Magnetization curves of an Ising model on the Lieb lattice, with J₁, J₂, J₃′ and J₃″

The infinite Lieb lattice consists of the integer points (x, y) with no odd coordinate (type A) or one (type B), with metric R² = x² + y². Each site has a spin σ = ±1, and H = Σ J σᵢσⱼ, counting each pair once, with couplings labelled by symmetry class.

class | R² | example | pairs per site
1 | 1 | (0,0) to (1,0), A–B | 4/3
2 | 2 | (1,0) to (0,1), B–B | 4/3
3′ | 4 | (−1,0) to (1,0), B–B, a site at its midpoint | 2/3
3″ | 4 | (0,1) to (2,1), B–B, no site at its midpoint | 2/3

Bound the least energy per site E₀ at each magnetization M from 0 to 1, for (J₁, J₂, J₃′, J₃″) = (5, 3, −5, 1), (−6, 6, 1, −2), (3, 1, 1, 2), (20, 9, 1, 4) and (3, 2, 1, 1).

With spatial averages M = ⟨σ⟩ and C = ⟨σᵢσⱼ⟩, the energy per site is E = (4/3)J₁C₁ + (4/3)J₂C₂ + (2/3)J₃′C₃′ + (2/3)J₃″C₃″. An inequality that holds in every state of a small cluster can be averaged over all the cluster's symmetry images. That makes it a linear constraint on these moments in any configuration, periodic or not. Below, a, b, c, … are the values on a cluster's sites, in order, and brackets give the classes of their pairs. Coexisting domains of two structures attain the chord between their points (M, E). Kanamori's method proves a chord to be E₀ by writing E minus the chord as a sum of nonnegative terms. Overall M = (M_A + 2M_B)/3.

For (5, 3, −5, 1), E = (20/3)C₁ + 4C₂ − (10/3)C₃′ + (2/3)C₃″. A search of periodic cells suggests these structures, with moments (M_A, M_B, C₁, C₂, C₃′, C₃″):
I: σ = +1 only at (0,0), (2,1), (1,2), (3,2), (2,3), with periods (4,0), (0,4) (12-site 2×2 cell); (−1/2, 0, −1/2, 0, 1, −1); M = −1/6, E = −22/3
II: σ = −1 only at (0,0), (2,1), (1,2), (3,2), (2,3), with periods (4,0), (0,4) (12-site 2×2 cell); (1/2, 0, −1/2, 0, 1, −1); M = 1/6, E = −22/3
III: σ = −1 only where y ≡ 1 mod 2 (3-site cell); (1, 0, 0, −1, 1, 1); M = 1/3, E = −20/3
IV: σ = −1 only at (1,0), with periods (2,0), (0,4) (6-site cell); (1, 1/2, 1/2, 0, 1, 0); M = 2/3, E = 0
V: σ = +1 everywhere; (1, 1, 1, 1, 1, 1); M = 1, E = 8

On the pair a (0,1), b (2,1) [types BB; in class 3″], L₁ = ⟨(1+a)(1+b)⟩ = 1 + 2M_B + C₃″ ≥ 0.
On the right triangle a (0,0), b (1,0), c (0,1) [types ABB; ab, ac in class 1; bc in 2], ⟨(a+b+c)²⟩ = 3 + 4C₁ + 2C₂ ≥ 1, as the sum is odd, so L₂ = 1 + 2C₁ + C₂ ≥ 0.
On the square a (1,0), b (0,1), c (2,1), d (1,2) [types BBBB; ab, ac, bd, cd in 2; ad, bc in 3″], ⟨(a+b+c+d−1)²⟩ = 5 − 8M_B + 8C₂ + 4C₃″ ≥ 1, so L₃ = 1 − 2M_B + 2C₂ + C₃″ ≥ 0.
Chord I–II is exact, as E + 22/3 = (1/3)L₁ + (10/3)L₂ + (1/3)L₃ + (10/3)(1 − C₃′) ≥ 0.
On (0,0), (1,0) [types AB; in class 1], L₄ = ⟨(1−a)(1−b)⟩ = 1 − M_A − M_B + C₁ ≥ 0.
Chord II–III is exact, as E − (4M − 8) = (8/3)L₂ + (2/3)L₃ + (4/3)L₄ + (10/3)(1 − C₃′) ≥ 0.
On (1,0), (0,1) [types BB; in class 2], L₅ = ⟨(1−a)(1−b)⟩ = 1 − 2M_B + C₂ ≥ 0.
Chord III–IV is exact, as E − (20M − 40/3) = (2/3)L₃ + (20/3)L₄ + (8/3)L₅ + (10/3)(1 − C₃′) ≥ 0.
On the sites of L₁, L₆ = ⟨(1−a)(1−b)⟩ = 1 − 2M_B + C₃″ ≥ 0.
Chord IV–V is exact, as E − (24M − 16) = (20/3)L₄ + 4L₅ + (2/3)L₆ + (4/3)(1 − M_A) + (10/3)(1 − C₃′) ≥ 0.

So in a field, with energy E − hM, M = 1/6 for 0 < h < 4, M = 1/3 for 4 < h < 20, M = 2/3 for 20 < h < 24 and M = 1 for h > 24. A linear program at fixed M also bounds E₀, starting from the range that the one-site moments leave each term alone (Fréchet's inequalities). The table gives its bound at the M of II, III and IV as larger clusters are admitted, and the worst gap there, relative to the 68/9 by which II beats a random arrangement with the same M, which has E = 2/9.

M | 1/6 | 1/3 | 2/3 | gap
each term alone (Fréchet) | −34/3 | −8 | 0 | 53%
plus L on ≤ 3 sites | −8 | −8 | 0 | 18%
plus L on ≤ 4 sites | −22/3 | −20/3 | 0 | 0

For (−6, 6, 1, −2), E = −8C₁ + 8C₂ + (2/3)C₃′ − (4/3)C₃″. The candidates are:
VI: σ = +1 only where y ≡ 1 mod 2 (3-site cell); (−1, 0, 0, −1, 1, 1); M = −1/3, E = −26/3
III: M = 1/3, E = −26/3
VII: σ = −1 only where y ≡ 1 mod 4 (6-site cell); (1, 1/2, 1/2, 0, 0, 1); M = 2/3, E = −16/3
V: M = 1, E = −2/3

On the sites of L₅, L₇ = ⟨(1+a)(1+b)⟩ = 1 + 2M_B + C₂ ≥ 0.
On the sites of L₂, (b+c−a)² ≥ 1 gives L₈ = 1 − 2C₁ + C₂ ≥ 0.
On the square a (0,−1), b (−1,0), c (1,0), d (0,1) [types BBBB; ab, ac, bd, cd in 2; ad, bc in 3′], ⟨(a+b+c+d−1)²⟩ = 5 − 8M_B + 8C₂ + 4C₃′ ≥ 1, so L₉ = 1 − 2M_B + 2C₂ + C₃′ ≥ 0.
Chord VI–III is exact, as E + 26/3 = (2/3)L₇ + 4L₈ + (2/3)L₉ + 2(1 + C₂) + (4/3)(1 − C₃″) ≥ 0.
Chord III–VII is exact, as E − (10M − 12) = (8/3)L₅ + 4L₈ + (2/3)L₉ + (10/3)(1 − M_A) + (4/3)(1 − C₃″) ≥ 0.
On (−1,0), (1,0) [types BB; in class 3′], L₁₀ = ⟨(1−a)(1−b)⟩ = 1 − 2M_B + C₃′ ≥ 0.
Chord VII–V is exact, as E − (14M − 44/3) = 4L₅ + 4L₈ + (2/3)L₁₀ + (14/3)(1 − M_A) + (4/3)(1 − C₃″) ≥ 0.
So M = 1/3 for 0 < h < 10, M = 2/3 for 10 < h < 14 and M = 1 for h > 14. At M = 1/3 the linear program's bound, with Fréchet's inequalities always kept, drops from −26/3 to −106/9 without L₈ and −10 without L₉. No other single L matters there.

For (3, 1, 1, 2), E = 4C₁ + (4/3)C₂ + (2/3)C₃′ + (4/3)C₃″. The candidates are:
VIII: σ = −1 only at (0,0), (2,0), (0,1), (1,2), (3,2), (2,3), with periods (4,0), (0,4) (12-site 2×2 cell); (0, 0, −1/2, 0, 0, −1); M = 0, E = −10/3
IX: σ = −1 only at (0,0), (2,1), (1,2), (3,2), (0,3), with periods (4,0), (2,4) (12-site cell); (1/2, 0, −1/2, 0, 1/2, −1); M = 1/6, E = −3
X: σ = −1 only where x − y ≡ 1 mod 4 (6-site √2×√2 cell); (1, 0, 0, 0, −1, −1); M = 1/3, E = −2
XI: σ = −1 only at (1,0), with periods (2,2), (2,−2) (6-site √2×√2 cell); (1, 1/2, 1/2, 0, 0, 0); M = 2/3, E = 2
V: M = 1, E = 22/3

On (1,0), (0,1), (2,1) [types BBB; ab, ac in 2; bc in 3″], (b+c−a)² ≥ 1 gives L₁₁ = 1 − 2C₂ + C₃″ ≥ 0.
On the centred square a (0,−1), b (−1,0), c (0,0), d (1,0), e (0,1) [types BBABB; ac, bc, cd, ce in 1; ab, ad, be, de in 2; ae, bd in 3′], ⟨(a+b+2c+d+e−1)²⟩ = 9 − 4M_A − 8M_B + 16C₁ + 8C₂ + 4C₃′ ≥ 1, so L₁₂ = 2 − M_A − 2M_B + 4C₁ + 2C₂ + C₃′ ≥ 0.
Chord VIII–IX is exact, as E − (2M − 10/3) = (2/3)L₂ + (1/3)L₁₁ + (2/3)L₁₂ + (1 + C₃″) ≥ 0.
Chord IX–X is exact, as E − (6M − 4) = (4/3)L₄ + (2/3)L₆ + (2/3)L₁₂ + (2/3)(1 + C₃″) ≥ 0.
Chord X–XI is exact, as E − (12M − 6) = (2/3)L₃ + 4L₄ + (2/3)L₆ + (2/3)L₁₀ ≥ 0.
Chord XI–V is exact, as E − (16M − 26/3) = 4L₄ + (4/3)L₅ + (4/3)L₆ + (2/3)L₁₀ + (4/3)(1 − M_A) ≥ 0.
So M = 0 for 0 < h < 2, M = 1/6 for 2 < h < 6, M = 1/3 for 6 < h < 12, M = 2/3 for 12 < h < 16 and M = 1 for h > 16. At M = 0 the linear program's bound drops from −10/3 to −11/3 without L₂, −4 without L₁₁ and −4 without L₁₂. No other single L matters there.

For (20, 9, 1, 4), E = (80/3)C₁ + 12C₂ + (2/3)C₃′ + (8/3)C₃″. The candidates are:
VIII: M = 0, E = −16
IX: M = 1/6, E = −47/3
XII: σ = −1 only where 2x + y ≡ 0 mod 4 (6-site cell); (0, 1/2, −1/2, 0, 1, 0); M = 1/3, E = −38/3
XI: M = 2/3, E = 40/3
V: M = 1, E = 42

Chord VIII–IX is exact, as E − (2M − 16) = (2/3)L₁ + 12L₂ + (2/3)L₃ + (4/3)L₁₁ + (2/3)L₁₂ ≥ 0.
Chord IX–XII is exact, as E − (18M − 56/3) = (28/3)L₂ + (2/3)L₃ + (16/3)L₄ + 2L₆ + (2/3)L₁₂ ≥ 0.
On the sites of L₁₂, ⟨(a+b+c+d+e−2)²⟩ = 9 − 4M_A − 16M_B + 8C₁ + 8C₂ + 4C₃′ ≥ 1, so L₁₃ = 2 − M_A − 4M_B + 2C₁ + 2C₂ + C₃′ ≥ 0.
Chord XII–XI is exact, as E − (78M − 116/3) = (2/3)L₃ + (76/3)L₄ + (28/3)L₅ + 2L₆ + (2/3)L₁₃ ≥ 0.
Chord XI–V is exact, as E − (86M − 44) = (80/3)L₄ + 12L₅ + (8/3)L₆ + (2/3)L₁₀ + 2(1 − M_A) ≥ 0.
So M = 0 for 0 < h < 2, M = 1/6 for 2 < h < 18, M = 1/3 for 18 < h < 78, M = 2/3 for 78 < h < 86 and M = 1 for h > 86. At M = 1/3 the linear program's bound drops from −38/3 to −14 without L₃. No other single L matters there.

For (3, 2, 1, 1), E = 4C₁ + (8/3)C₂ + (2/3)C₃′ + (2/3)C₃″. The candidates are:
VIII: M = 0, E = −8/3
IX: M = 1/6, E = −7/3
III: M = 1/3, E = −4/3
XI: M = 2/3, E = 2
V: M = 1, E = 8

Chord VIII–IX is exact, as E − (2M − 8/3) = (1/3)L₁ + (2/3)L₂ + (1/3)L₃ + (2/3)L₁₂ ≥ 0.
Chord IX–III is exact, as E − (6M − 10/3) = (2/3)L₃ + (4/3)L₄ + (2/3)L₁₂ ≥ 0.
Chord III–XI is exact, as E − (10M − 14/3) = (2/3)L₃ + (8/3)L₄ + (2/3)L₁₃ ≥ 0.
Chord XI–V is exact, as E − (18M − 10) = 4L₄ + (8/3)L₅ + (2/3)L₆ + (2/3)L₁₀ + 2(1 − M_A) ≥ 0.
So M = 0 for 0 < h < 2, M = 1/6 for 2 < h < 6, M = 1/3 for 6 < h < 10, M = 2/3 for 10 < h < 18 and M = 1 for h > 18. At M = 0 the linear program's bound drops from −8/3 to −3 without L₂, −3 without L₃ and −10/3 without L₁₂. No other single L matters there.

The searches whose results were kept took 0.5 s.